Lowest level of a decomino with free, hard and attractive walls

· A B · ·
C D E · ·
F G H I J

In the union of these 10 unit squares, a particle has the energy ∫|∇ψ|² + ∮αψ², so that ∂ψ/∂n + αψ = 0 on the boundary. Here α = −0.5 along the left of CF and the top of C; α = ∞ (hard, ψ = 0) along the bottom of FGHIJ, the top of AB and the right of BE; and α = 0 (free, or Neumann) on every other wall. Bound the lowest eigenvalue λ, in the continuum, and decide its sign. Also bound s = ∫ψ² over the walls with α = −0.5, for the normalized ground state.

Bounds are rounded outwards (lower ones down, upper ones up). Gaps and the bounds on s come from the printed numbers.

Along a straight run of squares, the energy per unit probability is at least the lowest level of an interval with the same length and end coefficients.

direction | runs | length | α at the ends | level ≥
along x | AB | 2 | 0, ∞ | 0.6168
along x | CDE | 3 | −0.5, ∞ | −0.1843
along x | FGHIJ | 5 | −0.5, 0 | −0.2565
along y | ADG, BEH | 3 | ∞, ∞ | 1.0966
along y | CF | 2 | −0.5, ∞ | 0
along y | I, J | 1 | 0, ∞ | 2.4674

No square's two runs are cheaper than F's, so slicing gives λ ≥ −0.2565.

From above, try a piecewise bilinear ψ with these corner values:

 ·  0  0  0  ·  ·
18  6  2  0  ·  ·
 9  5  2  0  0  0
 0  0  0  0  0  0

Summed over A to J, ∫|∇ψ|² = (136 + 16 + 598 + 76 + 24 + 334 + 96 + 16 + 0 + 0)/6 = 216 and ∫ψ² = (208 + 16 + 3532 + 544 + 48 + 604 + 156 + 16 + 0 + 0)/36 = 427/3. The integral of ψ² is 372 where α = −0.5. So λ ≤ 90/427 ≤ 0.2108.

Hersch's method gives each shared edge its own number p, and adds p∫ψ² over that edge to the energy on one side and −p∫ψ² on the other, which changes nothing in total. Each square then separates into intervals with these Robin coefficients at their ends (α at walls), and λ is at least the lowest square's level. The table gives each interval's two coefficients and its ground state, with rounded constants and coordinates measured within the square, and adds up the exact levels, each rounded down.

square | x ends: ground state | y ends: ground state | level ≥
A | (0, 1.4): cos(0.967x) | (−1.26, ∞): sinh(0.907(1−y)) | 0.9342 − 0.8218 = 0.1124
B | (−1.4, ∞): sinh(1.14(1−x)) | (−0.48, ∞): sin(1.19(1−y)) | −1.3004 + 1.4073 = 0.1069
C | (−0.5, 1.29): sin(0.339(1−x) + 0.26) | (0.93, −0.5): sinh(0.175y + 0.19) | 0.1145 − 0.0307 = 0.0838
D | (−1.29, 1.19): cosh(1.30(1−x) + 1.6) | (0.86, 1.26): cos(1.33y − 0.57) | −1.6859 + 1.7725 = 0.0866
E | (−1.19, ∞): sinh(0.769(1−x)) | (0.26, 0.48): cos(0.829y − 0.30) | −0.5922 + 0.6870 = 0.0948
F | (−0.5, 0.74): sinh(0.347(1−x) + 0.51) | (∞, −0.93): sin(0.455y) | −0.1205 + 0.2070 = 0.0865
G | (−0.74, 1.36): sinh(0.567(1−x) + 0.44) | (∞, −0.86): sin(0.639y) | −0.3214 + 0.4084 = 0.0870
H | (−1.36, 1.53): sinh(1.35(1−x) + 1.4) | (∞, −0.26): sin(1.39y) | −1.8185 + 1.9189 = 0.1004
I | (−1.53, 1.4): cosh(1.54(1−x) + 1.5) | (∞, 0): sin(πy/2) | −2.3612 + 2.4674 = 0.1062
J | (−1.4, 0): cosh(1.54(1−x)) | (∞, 0): sin(πy/2) | −2.3594 + 2.4674 = 0.1080

Hence λ ≥ 0.0838, set by C. Subdividing tightens this. Each row below uses the optimal p on its grid for the lower bound, and Rayleigh–Ritz with piecewise biquadratic functions for the upper one. The best trial state's kinetic energy is 1.47. Graded parts grow as 1:3:5:… from both ends.

parts per side | numbers p | functions | lower | upper | gap/kinetic energy | time
1 | 12 | 37 | 0.0853 | 0.1439 | 4.0% | 8 ms
2 equal | 64 | 155 | 0.1063 | 0.1344 | 1.9% | 20 ms
4 graded | 288 | 631 | 0.1215 | 0.1295 | 0.54% | 40 ms
8 graded | 1216 | 2543 | 0.1263 | 0.1285 | 0.15% | 0.1 s
16 graded | 4992 | 10207 | 0.12774 | 0.12832 | 0.039% | 0.6 s

The attraction is too weak to pull λ below zero, which the printed certificate is the first to prove.

If α = −0.5 is changed to β, the old ground state shows that the new level is at most 0.12832 + (β + 0.5)s.

β | lower | upper | hence
−0.75 | −0.6477 | −0.6465 | s ≤ 3.11
−0.55 | −0.0113 | −0.0102 | s ≤ 2.80
−0.45 | 0.25807 | 0.25902 | s ≥ 2.59
−0.25 | 0.70581 | 0.70662 | s ≥ 2.30

The best biquadratic trial state has s = 2.69, with 55.9% along the left of CF and 44.1% along the top of C.